Gap at charge neutrality of a Dirac cone in a rectangular superlattice with plane group pm

In the infinite plane, H = σ·p + U + mσz with p = −i∇ and

U = −0.05 C₃
m = 0.5 + 0.1 C₁ + 0.1 C₂
C₁ = cos y
C₂ = sin y
C₃ = cos x cos y

The coordinates are the phases of the reciprocal basis vectors b₁ and b₂, the second anticlockwise of the first, and energies are in units of ħ|b₁| times the cone's velocity. Reciprocal vectors G = (h, j) have integer entries, and |G|² = h² + 0.75j². Number the bands in order as …, −1, 1, …, continuing from the bare cones. Bound Δ = min E₁(k) − max E₋₁(k). Γ is the point k = 0.

Bounds, including those on ‖W‖ and |k| below, are rounded outwards (lower ones down, upper ones up). Percentages and bounds on Δ come from the printed numbers.

Subdivision bounds the two entries of W = U + mσz: 0.31 ≤ 0.5 + 0.1 C₁ + 0.1 C₂ − 0.05 C₃ ≤ 0.69 and −0.69 ≤ −0.5 − 0.1 C₁ − 0.1 C₂ − 0.05 C₃ ≤ −0.31. So ‖W‖ ≤ 0.69.

H has no lowest level, so a truncated matrix A gives no bound by itself. In the window |E| < 0.89, and for |k| ≤ 0.662, an omitted wave keeps a margin d = |G| − 0.662 − 0.69 − 0.89. If every d is positive, the omitted block of H − E has an inverse between ±1/d, even while W is being switched on. So by the Schur complement, with N states kept, bands −1 and 1 lie between levels N/2 and N/2 + 1 of A − R and the same levels of A + R, where R = Σ W|p⟩⟨p|W/d over the omitted states. A bound counts only if it falls inside the window. Where a coarse search puts the edges:

states | least d | E₋₁ at (0, 0), in A | certified | E₁ at (0, 0), in A | certified
18 | (√3 − 0.662) − 1.58 ≈ −0.51 | −0.4867 | no bound | 0.4867 | no bound
42 | (√6.75 − 0.662) − 1.58 ≈ 0.36 | −0.48677 | [−0.48677, −0.48676] | 0.48677 | [0.48676, 0.48677]

In A, E₋₁ is too high with 18 states, and E₁ is too low with 18 states. The lattice's symmetries, with the spin turned to match and time reversed for each reflection, leave 1/2 of the zone, a quadrilateral with corners X = (1/2, 0), X′ = (−1/2, 0), S = (1/2, 1/2) and S′ = (−1/2, 1/2).

k | bare cones | E₋₁ | E₁
(0, 0) | 0, 0 | [−0.487, −0.486] | [0.486, 0.487]
(0, 1/2) | −0.43, 0.43 | [−0.590, −0.589] | [0.589, 0.590]
X | −0.50, 0.50 | [−0.696, −0.695] | [0.695, 0.696]
S | −0.66, 0.66 | [−0.768, −0.767] | [0.767, 0.768]

A is affine in k. On a triangle, the top Ritz value of A + R in the centre's states up to band −1 is convex, and so greatest at a corner. Six triangles give E₋₁ ≤ −0.476:

corners | top Ritz value there
(−1/4, 1/8), X′, S′ | −0.540, −0.668, −0.734
(0, 1/4), (−1/4, 1/8), S′ | −0.476, −0.541, −0.719
(0, 1/4), S, S′ | −0.513, −0.587, −0.587
(1/4, 1/8), S, (0, 1/4) | −0.541, −0.719, −0.476
X, X′, (0, 1/4) | −0.481, −0.481, −0.507
X, S, (1/4, 1/8) | −0.668, −0.734, −0.540

For E₁, add to A − R a large multiple of the projector on the centre's states up to band −1. By its rank, the least eigenvalue is still at most the level that bounds E₁. That is concave, and so least at a corner. Six triangles give E₁ ≥ 0.475:

corners | least eigenvalue there
(−1/4, 1/8), X′, S′ | 0.539, 0.668, 0.733
(0, 1/4), (−1/4, 1/8), S′ | 0.475, 0.540, 0.718
(0, 1/4), S, S′ | 0.513, 0.582, 0.582
(1/4, 1/8), S, (0, 1/4) | 0.540, 0.718, 0.475
X, X′, (0, 1/4) | 0.476, 0.476, 0.507
X, S, (1/4, 1/8) | 0.668, 0.733, 0.539

Conversely, E₋₁ ≥ −0.4867681 at Γ and E₁ ≤ 0.4867681 there too, so Δ ≤ 0.9735362. The slack is the distance to that, as a share of its size. Now bisect the worst cell repeatedly, each half keeping its parent's bound if that is better.

triangles | max E₋₁ ≤ | min E₁ ≥ | Δ ≥ | slack | time
6 + 6 | −0.476 | 0.475 | 0.951 | 2.3% | 35 ms
24 + 24 | −0.4821 | 0.4820 | 0.9641 | 0.97% | 0.2 s
100 + 100 | −0.4867667 | 0.4867667 | 0.9735334 | 0.00029% | 0.9 s

So 0.9735334 ≤ Δ ≤ 0.9735362. Discarding the cells whose bounds rule them out puts the maximum within 0.0022 of Γ and the minimum within 0.0022 of Γ, up to symmetry.